Consistent marginals for the spin-½ Heisenberg checkerboard ladder

Each cell n ∈ ℤ has spins aₙ, bₙ, cₙ and dₙ of length ½ (ħ = 1), and

H = Σₙ [aₙ·cₙ + bₙ·dₙ + cₙ·aₙ₊₁ + dₙ·bₙ₊₁ + aₙ·bₙ + cₙ·dₙ + 0.5 (aₙ·dₙ + bₙ·cₙ)].

Bound the ground-state energy per cell, e, by requiring a cluster's density matrix to look translation invariant.

Gaps and percentages come from the printed, rounded numbers.

On the consecutive sites a₁, b₁, c₁, d₁, a₂, b₂, c₂, d₂ (written a₁…d₂), sharing each term equally among its copies gives

K = (1/2) (a₁·c₁ + a₂·c₂ + b₁·d₁ + b₂·d₂ + a₁·b₁ + a₂·b₂ + c₁·d₁ + c₂·d₂) + c₁·a₂ + d₁·b₂ + (1/4) (a₁·d₁ + a₂·d₂ + b₁·c₁ + b₂·c₂),

whose translates add up to H. The lowest sectors of K begin at −2.440 for total spin 0 (14 multiplets), −2.048 for 1 (28) and −1.468 for 2 (20). So e ≥ −2.440 (bounds are verified and rounded outwards). Averaged over translations, the true state has the same reduced density matrix (marginal) on a₁…d₁ and a₂…d₂, and minimizing ⟨K⟩ under that condition raises the bound to −2.205. To see what matters, each row below requires one more operator to have the same mean on all its copies in the cluster. Each was picked for its gain and simplicity, from up to 13 tried at that step.

operator | copies' means in the previous optimal density matrix | e ≥ | part of the full gain so far
aₙ·bₙ | −0.70, −0.27 | −2.308 | 56%
cₙ·dₙ | −0.26, −0.67 | −2.205 | 100%

The multipliers of these conditions add terms that cancel between translates. Rounded, they give the certificate

K′ = 0.5 a₁·c₁ + 0.5 a₂·c₂ + 0.5 b₁·d₁ + 0.5 b₂·d₂ + c₁·a₂ + d₁·b₂ + 0.1 a₁·b₁ + 0.9 a₂·b₂ + 0.9 c₁·d₁ + 0.1 c₂·d₂ + 0.25 a₁·d₁ + 0.25 a₂·d₂ + 0.25 b₁·c₁ + 0.25 b₂·c₂.

The lowest sectors of K′ begin at −2.2072 for total spin 0, −2.098 for 1 and −1.907 for 2. So e ≥ −2.208. The last row's −2.205 uses the multipliers before rounding, in a separate certificate.

Matrix-product states of bond dimension χ give e ≤ −1.773 (χ = 2), −2.082 (χ = 4), −2.117 (χ = 8) and −2.119 (χ = 16 to 32). The best product state found has −1.250, so the correlation energy is about 0.869. The table's three lower bounds impose no condition, equal means for the terms of H, and equal marginals. The gap from the third to −2.119 is given relative to the correlation energy.

best cluster tried of each length | states | no condition | terms of H | marginals | gap | time
d₁…a₃ | 64 | −2.235 | −2.235 | −2.235 | 13% | 0.03 s
a₁…c₂ | 128 | −2.287 | −2.222 | −2.222 | 12% | 0.09 s
a₁…d₂ | 256 | −2.440 | −2.205 | −2.205 | 9.9% | 0.1 s
a₁…a₃ | 512 | −2.276 | −2.165 | −2.163 | 5.1% | 0.2 s
d₁…a₄ | 1024 | −2.176 | −2.147 | −2.139 | 2.3% | 0.3 s
a₁…c₃ | 2048 | −2.228 | −2.140 | −2.137 | 2.1% | 1 s
a₁…d₃ | 4096 | −2.311 | −2.137 | −2.137 | 2.1% | 5 s

Hence −2.137 ≤ e ≤ −2.119. The lower bound comes from the marginals on a₁…d₃, by a separate certificate that is not printed. On a₁…d₃, operators outside H add nothing to the digits of −2.137.

uncertified mean | optimum on 8 spins | on 12 | trial state
aₙ·cₙ | −0.365 | −0.289 | −0.250
bₙ·dₙ | −0.365 | −0.289 | −0.250
cₙ·aₙ₊₁ | −0.461 | −0.436 | −0.433
dₙ·bₙ₊₁ | −0.461 | −0.436 | −0.433
aₙ·bₙ | −0.365 | −0.431 | −0.459
cₙ·dₙ | −0.365 | −0.431 | −0.459
aₙ·dₙ | 0.178 | 0.175 | 0.162
bₙ·cₙ | 0.178 | 0.175 | 0.162

The optimum has entropy under 0.01 bits on a₁…d₂ but 2.17 on a₁…d₁, a drop that no translation-invariant state can have. On a₁…d₃ the drop is 2.2 bits.

With coefficient g on O = aₙ·dₙ + bₙ·cₙ, equal marginals within a₁…c₃ and freshly optimized trial states with χ ≤ 16 give:

g | e ≥ | e ≤ | product state | gap | ⟨O⟩ at the optimum | in the trial state
0.25 | −2.232 | −2.209 | −1.375 | 2.8% | 0.408 | 0.390
0.5 | −2.137 | −2.119 | −1.250 | 2.1% | 0.350 | 0.325
0.75 | −2.065 | −2.053 | −1.125 | 1.3% | 0.200 | 0.188
1 | −2.054 | −2.034 | −1.000 | 1.9% | −0.153 | −0.059
1.5 | −2.453 | −2.403 | −1.250 | 4.3% | −1.258 | −1.364